Levels of a Martin-type power law for strangeonium, bounded by its classical partition function

In the continuum in three dimensions, H = −2∇² + V(r), in GeV and GeV⁻¹, for two quarks of mass 0.5, with V(r) = 7r^(1/10) − 8. Bound the lowest level E for ℓ = 0, 1, 2, 3, 6, 7 and 9, from integrals of the Boltzmann factor e^(−tV). Errors, in brackets, are relative to the kinetic energy.

Bounds are rounded outwards (lower ones down, upper ones up). Errors come from the printed numbers, unless stated otherwise.

Dividing out r^ℓ makes each of these levels a ground state in D = 3 + 2ℓ dimensions. There the classical partition function is Z = cJ/(2t)^(D/2), with J = ∫r^(D−1) e^(−tV) dr and c = 2^(1−D)/Γ(D/2). Golden–Thompson gives e^(−tE) ≤ Z for every t (Symanzik's bound). One can instead bound the kinetic energy by the density's entropy (log-Sobolev), and then use Gibbs' variational principle. That raises the bound to E ≥ (D ln(e/2) − ln Z)/t, which is exact for an oscillator. For comparison, Hardy's inequality gives E ≥ min[V + 0.5(D − 2)²/r²]. From above, ψ = e^(−tV/2) has the energy ⟨V⟩ + 0.5t²⟨V′²⟩, where V′ = 0.7/r^(9/10). Integrals are enclosed in interval arithmetic, and errors are measured from the middle of a validated node count's interval.

For ℓ = 0, D = 3, c = 1/(2√π) and 0.1491 < E < 0.1492, with a kinetic energy near 0.388.
- Hardy's inequality gives the minimum of V + 0.5/r², at r ≈ 1.2, so E ≥ −0.525 (174%).
- Symanzik, at t = 4.1: J ≈ 285.1 and ln Z ≈ 1.231, so E ≥ −0.301 (116%).
- Log-Sobolev, at t = 4: J ≈ 268.67, so tE is at least about 0.9206 − 1.2088, and E ≥ −0.073 (57%). Numerically, Gibbs' step causes 93% of the unrounded error.
- The trial state, at t = 2.7: ⟨V⟩ ≈ 3.111 and ⟨V′²⟩ ≈ 0.20947, so E ≤ 3.88 (962%).

The log-Sobolev bound in the other sectors:
ℓ | c | t | J | ln Z | lower
1 | 1/(12√π) | 6.2 | 2822.4 | −1.4062 | 0.474 (36%)
2 | 1/(120√π) | 8.3 | 37856 | −4.6512 | 0.819 (26%)
3 | 1/(1680√π) | 10.4 | 574340 | −8.3952 | 1.072 (21%)
6 | 1/(17297280√π) | 16.4 | 3.7064×10⁹ | −21.3833 | 1.584 (12%)
7 | 1/(518918400√π) | 18 | 1.2757×10¹¹ | −25.5276 | 1.708 (11%)
9 | 1/(670442572800√π) | 22 | 5.7391×10¹³ | −35.8567 | 1.922 (9.1%)

The other two lower bounds, the trial state's upper bound, and the true level with its uncertified kinetic energy:
ℓ | Hardy | Symanzik | trial state | E between | ⟨T⟩
1 | 0.300 (78%) | 0.230 (95%) | 2.52 (463%) | 0.6203 and 0.6204 | 0.410
2 | 0.714 (51%) | 0.565 (86%) | 2.23 (306%) | 0.9293 and 0.9294 | 0.425
3 | 0.998 (37%) | 0.808 (81%) | 2.159 (229%) | 1.1614 and 1.1615 | 0.436
6 | 1.544 (21%) | 1.308 (73%) | 2.240 (130%) | 1.6413 and 1.6414 | 0.459
7 | 1.675 (19%) | 1.430 (71%) | 2.292 (114%) | 1.7610 and 1.7611 | 0.465
9 | 1.895 (15%) | 1.637 (69%) | 2.408 (93%) | 1.9654 and 1.9655 | 0.475

Hardy beats Symanzik for ℓ = 1, 2, 3, 6, 7 and 9, but never beats log-Sobolev here.